18 bosons on Haldane's sphere at 2l = 10 with Gaussian repulsion

N = 18 bosons share the 11 orbitals of one Landau level on a sphere, a finite shell with l = 5. That is the value 2l = (2/3) N − 2 of the Read–Rezayi ν = 3/2 state. With n_m the number of pairs of angular momentum 2l − m (m even), and Haldane's pseudopotentials V_m as coefficients,
H = 0.853 n₀ + 0.642 n₂ + 0.509 n₄ + 0.427 n₆ + 0.381 n₈ + 0.363 n₁₀.
These are the rounded values for exp(−r²/18) in the n = 0 Landau level, with r the chord in magnetic lengths ℓ and radius √5. There is no neutralizing background. Bound the ground-state energy E.

Bounds are rounded outwards (lower ones down, upper ones up), and the certificate's constant down. Gaps come from the printed numbers, and the shares of the excess are rounded to sum to 100%.

The 6 numbers n_m ≥ 0 sum to 153. Spread evenly over the pair states they give 96.332, the mean energy of all 1.3×10⁷ states. The occupations 50000800005 of the L_z orbitals give E ≤ 91.304. An unrestricted condensate (0.2 s) gives E ≤ 92.358. The best vector in 246,448 occupation states (32 s) gives E ≤ 89.603. Gaps to the best upper bound are given as shares of the 6.729 gained below that mean.

Minimizing ⟨H⟩ over mean n_m, under conditions that every state obeys, bounds E from below. The rank-k density multipole has the square G_k = 18 + 2 Σ R_k(m) n_m ≥ 0, where the 6j symbol in R_k(m) = 11(−1)^m{5 5 10−m; 5 5 k} makes it a polynomial in x = (10 − m)(11 − m)/60 − 1: R₁ = x, R₂ = (60 x² + x − 20)/39.
With G₁ alone, the minimum 87.692 has n₂ = 73.8 and n₄ = 79.2, where R₁ ≈ 0.200, −0.300 and G₁ = 0. Dually, with rounded multipliers, every V_m ≥ 0.5888 + 0.2660 R₁, and Σ R_k n_m ≥ −9, so E ≥ 153·0.5888 − 9·0.2660 ≥ 87.692.
With G₁ and G₂ alone, the minimum 89.430 has n₀ ≈ 6.46, n₂ ≈ 110.13 and n₁₀ = 801/22, where R₂ ≈ 0.577, −0.446, 1.000 and G₁ = G₂ = 0. Dually, again with rounded multipliers, every V_m ≥ 0.6028 + 0.2755 R₁ + 0.0357 R₂, so E ≥ 153·0.6028 − 9·0.3112 ≥ 89.427.
With G₁, …, G₃ alone, the minimum 89.552 has n₀ ≈ 19.40, n₂ ≈ 76.10, n₆ ≈ 48.66 and n₈ ≈ 8.83, where R₃ ≈ 0.330, −0.338, 0.295, −0.451 and G₁ = G₂ = G₃ = 0.
Each row gives the bound, and the multipole that its minimum violates most, both from unrounded n_m.
conditions | E ≥ | gap | worst multipole | time
G_k, k ≤ 1 | 87.692 | 28% | G₂ = −108 | <1 ms
G_k, k ≤ 2 | 89.430 | 2.6% | G₃ = −125 | <1 ms
G_k, k ≤ 3 | 89.552 | 0.76% | all ≥ 0 | <1 ms
Onsager's choice, subtracting the potential's own multipole expansion, gives 89.533 (gap 1.0%).

A rounded certificate for the full linear program subtracts
0.13701 G₁ + 0.01759 G₂ + 0.00109 G₃
from H, leaving the constant −2.802420 and pair energies ≥ 0.603614. So E ≥ 153·0.603614 − 2.802420 ≥ 89.550. The best trial state's excess of 0.053 over that sits, by unrounded values, in G₂ (60%), G₃ (25%) and n₄ (10%), with the other 5% in smaller terms. The unrounded certificate, which isn't printed, proves the stronger 89.552.

In all, 89.552 ≤ E ≤ 89.603, with the lower bound from the unrounded certificate.

The mean n_m at each optimum, and the structure factor from all the unrounded n_m (uncertified):
m | x | spread evenly | linear program | best trial
0 | 0.83 | 48.68 | 19.40 | 22.99
2 | 0.20 | 39.41 | 76.10 | 60.62
4 | −0.30 | 30.14 | 0 | 26.93
6 | −0.67 | 20.86 | 48.66 | 26.62
8 | −0.90 | 11.59 | 8.83 | 13.77
10 | −1.00 | 2.32 | 0 | 2.07
G_k/18 for k = 1, …, 10, linear program: 0, 0, 0, 0.31, 6.23, 4.44, 0.68, 1.80, 3.68, 2.40.
Best trial: 0.00, 0.10, 0.65, 2.00, 3.61, 3.20, 2.55, 2.37, 2.74, 2.62.

Adding ⟨H⟩ ≤ 89.603 and extremizing each quantity proves that every ground state has 19.40 ≤ ⟨n₀⟩ ≤ 27.48, 39.04 ≤ ⟨n₂⟩ ≤ 76.15, ⟨G₅⟩ ≤ 112.08 and G₁ ≤ 0.368. As L(L + 1) = 30 G₁, its angular momentum is L ≤ 2, out of a possible 90.